Ground-state bootstrap of a tetrahedron of quartic oscillators

On the whole of ℝ⁴, with ħ = 1, H = ½(p_x² + p_y² + p_z² + p_w²) + V and
  V = 0.1(x⁴ + y⁴ + z⁴ + w⁴) + 0.5[(y − w)² + (y − z)² + (z − w)²] + 0.1[(x − w)⁴ + (x − y)⁴ + (x − z)⁴].
Bound the ground energy E₀ on both sides.

Bounds, including derived ones, are rounded outwards (lower ones down, upper ones up). Widths, growth factors and percentages come from the printed numbers, and keep two significant digits.

Expanded, V = 0.4x⁴ − 0.4x³y − 0.4x³z − 0.4x³w + 0.6x²y² + 0.6x²z² + 0.6x²w² − 0.4xy³ − 0.4xz³ − 0.4xw³ + 0.2y⁴ + 0.2z⁴ + 0.2w⁴ + y² − yz − yw + z² − zw + w². The ground state is invariant under (x, y, z, w) → (−x, −y, −z, −w), (z, w) → (w, z) and (y, z) → (z, y). The partial derivatives of V are
  V_x = 1.6x³ − 1.2x²y − 1.2x²z − 1.2x²w + 1.2xy² + 1.2xz² + 1.2xw² − 0.4y³ − 0.4z³ − 0.4w³
  V_y = −0.4x³ + 1.2x²y − 1.2xy² + 0.8y³ + 2y − z − w
  V_z = −0.4x³ + 1.2x²z − 1.2xz² + 0.8z³ − y + 2z − w
  V_w = −0.4x³ + 1.2x²w − 1.2xw² + 0.8w³ − y − z + 2w
Stationarity, ⟨[H, O]⟩ = 0, gives
  O = xp_x: ⟨p_x²⟩ = 1.6⟨x⁴⟩ − 1.2⟨x³y⟩ − 1.2⟨x³z⟩ − 1.2⟨x³w⟩ + 1.2⟨x²y²⟩ + 1.2⟨x²z²⟩ + 1.2⟨x²w²⟩ − 0.4⟨xy³⟩ − 0.4⟨xz³⟩ − 0.4⟨xw³⟩
  O = yp_y: ⟨p_y²⟩ = −0.4⟨x³y⟩ + 1.2⟨x²y²⟩ − 1.2⟨xy³⟩ + 0.8⟨y⁴⟩ + 2⟨y²⟩ − ⟨yz⟩ − ⟨yw⟩
  O = xp_y − yp_x: −0.4⟨x⁴⟩ − 0.4⟨x³y⟩ + 1.2⟨x²yz⟩ + 1.2⟨x²yw⟩ − 0.4⟨xy³⟩ − 1.2⟨xyz²⟩ − 1.2⟨xyw²⟩ + 0.4⟨y⁴⟩ + 0.4⟨yz³⟩ + 0.4⟨yw³⟩ + 2⟨xy⟩ − ⟨xz⟩ − ⟨xw⟩ = 0
  O = xp_z − zp_x: −0.4⟨x⁴⟩ − 0.4⟨x³z⟩ + 1.2⟨x²yz⟩ + 1.2⟨x²zw⟩ − 1.2⟨xy²z⟩ − 0.4⟨xz³⟩ − 1.2⟨xzw²⟩ + 0.4⟨y³z⟩ + 0.4⟨z⁴⟩ + 0.4⟨zw³⟩ − ⟨xy⟩ + 2⟨xz⟩ − ⟨xw⟩ = 0
  O = xp_w − wp_x: −0.4⟨x⁴⟩ − 0.4⟨x³w⟩ + 1.2⟨x²yw⟩ + 1.2⟨x²zw⟩ − 1.2⟨xy²w⟩ − 1.2⟨xz²w⟩ − 0.4⟨xw³⟩ + 0.4⟨y³w⟩ + 0.4⟨z³w⟩ + 0.4⟨w⁴⟩ − ⟨xy⟩ − ⟨xz⟩ + 2⟨xw⟩ = 0
So E₀ = ⟨ε⟩, with ε = 1.2x⁴ − 1.2x³y − 1.2x³z − 1.2x³w + 1.8x²y² + 1.8x²z² + 1.8x²w² − 1.2xy³ − 1.2xz³ − 1.2xw³ + 0.6y⁴ + 0.6z⁴ + 0.6w⁴ + 2y² − 2yz − 2yw + 2z² − 2zw + 2w².

Every state has ⟨O†O⟩ ≥ 0, and the ground state also has ⟨O†[H, O]⟩ ≥ 0, as O cannot lower its energy. For O = ∂_x + W, with a polynomial W, these are ⟨P⟩ ≥ 0 and ⟨N⟩ ≥ 0, where
  P = xV_x + W² − W_x, N = ½V_xx − 2WV_x + 0.5|∇W|², and likewise in the other variables.

From below:
  O = ∂_x + 1.1x − 0.2y − 0.2z − 0.2w: P₁ = 1.6x⁴ − 1.2x³y − 1.2x³z − 1.2x³w + 1.2x²y² + 1.2x²z² + 1.2x²w² − 0.4xy³ − 0.4xz³ − 0.4xw³ + 1.21x² − 0.44xy − 0.44xz − 0.44xw + 0.04y² + 0.08yz + 0.08yw + 0.04z² + 0.08zw + 0.04w² − 1.1
  O = ∂_y − 0.2x + 1.5y − 0.4z − 0.4w: P₂ = −0.4x³y + 1.2x²y² − 1.2xy³ + 0.8y⁴ + 0.04x² − 0.6xy + 0.16xz + 0.16xw + 4.25y² − 2.2yz − 2.2yw + 0.16z² + 0.32zw + 0.16w² − 1.5
  O = ∂_z − 0.2x − 0.4y + 1.5z − 0.4w: P₃ = −0.4x³z + 1.2x²z² − 1.2xz³ + 0.8z⁴ + 0.04x² + 0.16xy − 0.6xz + 0.16xw + 0.16y² − 2.2yz + 0.32yw + 4.25z² − 2.2zw + 0.16w² − 1.5
  O = ∂_w − 0.2x − 0.4y − 0.4z + 1.5w: P₄ = −0.4x³w + 1.2x²w² − 1.2xw³ + 0.8w⁴ + 0.04x² + 0.16xy + 0.16xz − 0.6xw + 0.16y² + 0.32yz − 2.2yw + 0.16z² − 2.2zw + 4.25w² − 1.5
  ε − 0.5P₁ − 0.5P₂ − 0.5P₃ − 0.5P₄ = 0.4x⁴ − 0.4x³y − 0.4x³z − 0.4x³w + 0.6x²y² + 0.6x²z² + 0.6x²w² − 0.4xy³ − 0.4xz³ − 0.4xw³ + 0.2y⁴ + 0.2z⁴ + 0.2w⁴ − 0.665x² + 0.36xy + 0.36xz + 0.36xw − 0.305y² − 0.305z² − 0.305w² + 2.8
This equals 2.43 + vᵀGv, where the positive pivots of G's Gaussian elimination show that it is a sum of squares:
  v = (w², z², y², xw, xz, xy, x², 1), G = [0.2, 0, 0, −0.2, 0, 0, 0.13, −0.1525; 0, 0.2, 0, 0, −0.2, 0, 0.13, −0.1525; 0, 0, 0.2, 0, 0, −0.2, 0.13, −0.1525; −0.2, 0, 0, 0.34, 0, 0, −0.2, 0.18; 0, −0.2, 0, 0, 0.34, 0, −0.2, 0.18; 0, 0, −0.2, 0, 0, 0.34, −0.2, 0.18; 0.13, 0.13, 0.13, −0.2, −0.2, −0.2, 0.4, −0.3325; −0.1525, −0.1525, −0.1525, 0.18, 0.18, 0.18, −0.3325, 0.37], pivots ≈ 0.20, 0.20, 0.20, 0.14, 0.14, 0.14, 0.042, 0.0040
Hence E₀ ≥ 2.43.

From above:
  O = ∂_x + 2x − 0.09y − 0.09z − 0.09w: N₅ = −6.4x⁴ + 5.088x³y + 5.088x³z + 5.088x³w − 5.016x²y² − 0.432x²yz − 0.432x²yw − 5.016x²z² − 0.432x²zw − 5.016x²w² + 1.816xy³ + 0.216xy²z + 0.216xy²w + 0.216xyz² + 0.216xyw² + 1.816xz³ + 0.216xz²w + 0.216xzw² + 1.816xw³ − 0.072y⁴ − 0.072y³z − 0.072y³w − 0.072yz³ − 0.072yw³ − 0.072z⁴ − 0.072z³w − 0.072zw³ − 0.072w⁴ + 2.4x² − 1.2xy − 1.2xz − 1.2xw + 0.6y² + 0.6z² + 0.6w² + 2.01215
  O = ∂_y − 0.09x + 2y − 0.06z − 0.06w: N₆ = −0.072x⁴ + 1.816x³y − 0.048x³z − 0.048x³w − 5.016x²y² + 0.144x²yz + 0.144x²yw + 4.944xy³ − 0.144xy²z − 0.144xy²w − 3.2y⁴ + 0.096y³z + 0.096y³w + 0.6x² − 0.84xy − 0.18xz − 0.18xw − 6.8y² + 4.24yz + 4.24yw − 0.12z² − 0.24zw − 0.12w² + 3.00765
  O = ∂_z − 0.09x − 0.06y + 2z − 0.06w: N₇ = −0.072x⁴ − 0.048x³y + 1.816x³z − 0.048x³w + 0.144x²yz − 5.016x²z² + 0.144x²zw − 0.144xyz² + 4.944xz³ − 0.144xz²w + 0.096yz³ − 3.2z⁴ + 0.096z³w + 0.6x² − 0.18xy − 0.84xz − 0.18xw − 0.12y² + 4.24yz − 0.24yw − 6.8z² + 4.24zw − 0.12w² + 3.00765
  O = ∂_w − 0.09x − 0.06y − 0.06z + 2w: N₈ = −0.072x⁴ − 0.048x³y − 0.048x³z + 1.816x³w + 0.144x²yw + 0.144x²zw − 5.016x²w² − 0.144xyw² − 0.144xzw² + 4.944xw³ + 0.096yw³ + 0.096zw³ − 3.2w⁴ + 0.6x² − 0.18xy − 0.18xz − 0.84xw − 0.12y² − 0.24yz + 4.24yw − 0.12z² + 4.24zw − 6.8w² + 3.00765
  −ε − 0.24N₅ − 0.24N₆ − 0.24N₇ − 0.24N₈ = 0.38784x⁴ − 0.43392x³y − 0.43392x³z − 0.43392x³w + 0.60768x²y² + 0.03456x²yz + 0.03456x²yw + 0.60768x²z² + 0.03456x²zw + 0.60768x²w² − 0.4224xy³ − 0.01728xy²z − 0.01728xy²w − 0.01728xyz² − 0.01728xyw² − 0.4224xz³ − 0.01728xz²w − 0.01728xzw² − 0.4224xw³ + 0.18528y⁴ − 0.00576y³z − 0.00576y³w − 0.00576yz³ − 0.00576yw³ + 0.18528z⁴ − 0.00576z³w − 0.00576zw³ + 0.18528w⁴ − 1.008x² + 0.576xy + 0.576xz + 0.576xw − 0.4544y² + 0.0224yz + 0.0224yw − 0.4544z² + 0.0224zw − 0.4544w² − 2.648424
This is −3.52 plus a sum of squares, whose exact Gram matrix has size 11.
Hence E₀ ≤ 3.52.

Give weight 1 to x, y, z and w and weight 2 to each momentum. Both conditions, for all O up to a total weight, and stationarity, for products of two such O, form a semidefinite program in the moments. Its least and greatest ⟨H⟩ bound E₀, and its duals are checked exactly. The width between the bounds is relative to the zero-point energy, E₀ − min V ≈ 2.79.

constraints | free moments | lower | upper | width | seconds
⟨V⟩ with position moments only | 15 | 0 | none | — | 0.04
weight 2, without ⟨O†[H, O]⟩ ≥ 0 | 14 | 2.48 | none | — | 0.04
weight 2 (19 operators) | 14 | 2.48 | 3.26 | 0.28 | 0.08
weight 3 (55 operators) | 42 | 2.7861 | 2.809 | 0.0082 | 0.5
weight 4 (140 operators) | 101 | 2.7875393 | 2.78769 | 5.4×10⁻⁵ | 6

Trial states give E₀ ≤ 2.99 (Hartree product) and E₀ ≤ 2.7875457 (15 oscillator states a variable). The bootstrap's upper bound passes the first at weight 3.

With constraints left out at weight 3, each bound's distance from the opposite end of the best interval, [2.7875393, 2.7875457], grows by the factor in brackets:

restriction | lower | upper
momenta appear in no product | 2.7824 (×3.6) | 3.09 (×14)
no O above weight 2 mixes variables | 2.698 (×62) | 2.95 (×7.6)
⟨O†O⟩ only without momenta | 1.53 (×870) | 3.10 (×15)
no O of weight 3 acts on x | 2.63 (×110) | 3.09 (×14)
no O of weight 3 acts on y, z or w | 2.58 (×140) | 3.17 (×18)

The same constraints bound other means. The further columns are uncertified.

mean of | certified at weight 3 | a loose optimum at weight 2, without ⟨O†[H, O]⟩ ≥ 0 | Hartree product state
x² | [0.396, 0.413] | 0.5134 | 0.32
y² | [0.3735, 0.3817] | 0.46 | 0.29
xy | [0.1093, 0.1193] | 0.13 | 0 within 10⁻⁴
zw | [0.1265, 0.1341] | 0.19 | 0 within 10⁻⁴
x⁴ | [0.460, 0.495] | 0.7017 | 0.29
p_x² | [0.732, 0.750] | 0.55 | 0.79

The loose optimum has ⟨x⁴⟩/⟨x²⟩² = 2.66, while the true ratio is in [2.69, 3.16]. The covariance of x and y is in [0.1093, 0.1193], so they are correlated. A Gaussian with variances 0.31, 0.29, 0.29 and 0.29 gives E₀ ≤ 2.995, above the best upper bound by 7.4% of the zero-point energy.